The transverse-field Ising model on a 9-site fragment of the face-centred cubic lattice, at Γ = 1.5

With Pauli matrices on 9 sites, H = C − Γ Σ Xᵢ and C = Σ J ZᵢZⱼ over 16 bonds:
J = 1 on 1–3, 2–5, 3–4, 3–6, 3–8, 4–5, 4–6, 4–7, 4–8, 4–9, 5–7, 5–9, 6–7, 6–8, 7–9, 8–9
Bound the lowest energy E₀.

Bounds are rounded outwards (lower ones down, upper ones up), and the values g(b) are rounded down before they are summed. Errors come from the printed bounds.

C is least, −8, in 4 configurations, such as {1,2,4,7,8} down, which frustrates 3–6, 4–7, 4–8, 5–9. So −8 − 9×1.5 = −21.5 ≤ E₀ ≤ −13.5, the energy with every X = 1. Give each site half of its bonds' energy, of size at most ½Σ|J|. Xᵢ anticommutes with that, so E₀ ≥ −2×√(1.5² + 0.5²) − 6×√(1.5² + 2²) − √(1.5² + 3²) ≥ −21.517. That ignores frustration. Sharing out only 0.45C, and bounding the rest by C's minimum, E₀ ≥ −0.55×8 − 2×√(1.5² + 0.225²) − 6×√(1.5² + 0.9²) − √(1.5² + 1.35²) ≥ −19.948.

No off-diagonal element is positive, so E₀ ≥ min Hψ/ψ over configurations, for any ψ > 0 (Barta). Take ψ = r^(C/2) with r = 0.791. If flipping site i raises C by 2bᵢ, then Hψ/ψ = Σ g(bᵢ) with g(b) = −b/2 − 1.5×0.791ᵇ, which is at least −3.368 at b = 6, −2.588 at 4, −1.939 at 2, −1.687 at 1, −1.5 at 0, −1.397 at −1, −1.398 at −2, −1.832 at −4, −3.124 at −6. The worst configuration at each value of C:
C | configurations | down spins of the worst | Hψ/ψ
−8 | 4 | {1,2,4,7,8} | 7g(2) + 2g(1) ≥ −16.947
−6 | 28 | {1,5,6,8} | g(4) + 3g(2) + 2g(1) + 3g(0) ≥ −16.279
−4 | 82 | {1,2,7,8} | 2g(4) + 2g(1) + 4g(0) + g(−2) ≥ −15.948
−2 | 124 | {1,5,6} | 2g(4) + 2g(1) + 2g(0) + 3g(−2) ≥ −15.744
0 | 106 | {3,5} | 2g(4) + 2g(1) + 5g(−2) ≥ −15.54
2 | 64 | {1,4} | g(6) + g(1) + g(0) + g(−1) + 5g(−2) ≥ −14.942
4 | 44 | {1,2,6} | g(4) + 2g(1) + g(0) + 3g(−2) + 2g(−4) ≥ −15.32
6 | 32 | {2,3} | g(4) + 2g(1) + 3g(−2) + 3g(−4) ≥ −15.652
8 | 16 | {3} | g(4) + g(1) + g(−1) + 2g(−2) + 4g(−4) ≥ −15.796
10 | 4 | {1,3} | g(2) + 2g(−1) + 2g(−2) + 4g(−4) ≥ −14.857
12 | 2 | {1,2} | 2g(1) + 2g(−2) + 4g(−4) + g(−6) ≥ −16.622
14 | 4 | {1} | g(1) + g(−1) + g(−2) + 5g(−4) + g(−6) ≥ −16.766
16 | 2 | {} | 2g(−1) + 6g(−4) + g(−6) ≥ −16.91
So Barta's bound is E₀ ≥ −16.947.

The eigenvector certifies −15.35547 ≤ E₀ ≤ −15.35546. It has mean X ≈ 0.89, and weight ≈ 0.069 on the 4 minima of C. Optimized Barta and Rayleigh bounds, with sizes counted after symmetry, and errors from that upper end relative to the 1.85546 that it gains below −13.5:
  log ψ ∝ C (1 parameter): −16.939 (85%) and −15.295 (3.3%)
  a weight per bond (6 parameters): −16.193 (45%) and −15.321 (1.9%)
  + ZᵢZⱼ at distance 2 (11 parameters): −15.596 (13%) and −15.3528 (0.14%)
  + all ZᵢZⱼ (14 parameters): −15.554 (11%) and −15.3533 (0.12%)
  + any function of each bᵢ (22 parameters): −15.401 (2.5%) and −15.35523 (0.012%)
Minimizing ⟨H⟩ subject only to ⟨O†O⟩ ≥ 0 needs no enumeration. It gives −15.485 (7.0%; 46 moments) with O spanned by 1 and single Paulis, −15.485 (7.0%; 99 moments) with bond ZZ too and −15.3590 (0.19%; 546 moments, 0.5 s) with all bond strings.

The two simple lower bounds at other fields, each retuned, with wC shared out among the sites and the rest bounded by C's minimum:
Γ | w | anticommutation ≥ | r | Barta ≥ | E₀ ≤
0.25 | 0.05 | −10.01 | 0.56 | −8.83 | −8.17
1 | 0.3 | −15.97 | 0.7371 | −13.28 | −11.53
3 | 0.85 | −31.89 | 0.8705 | −29.14 | −28.06
10 | 1 | −91.66 | 0.9538 | −90.76 | −90.36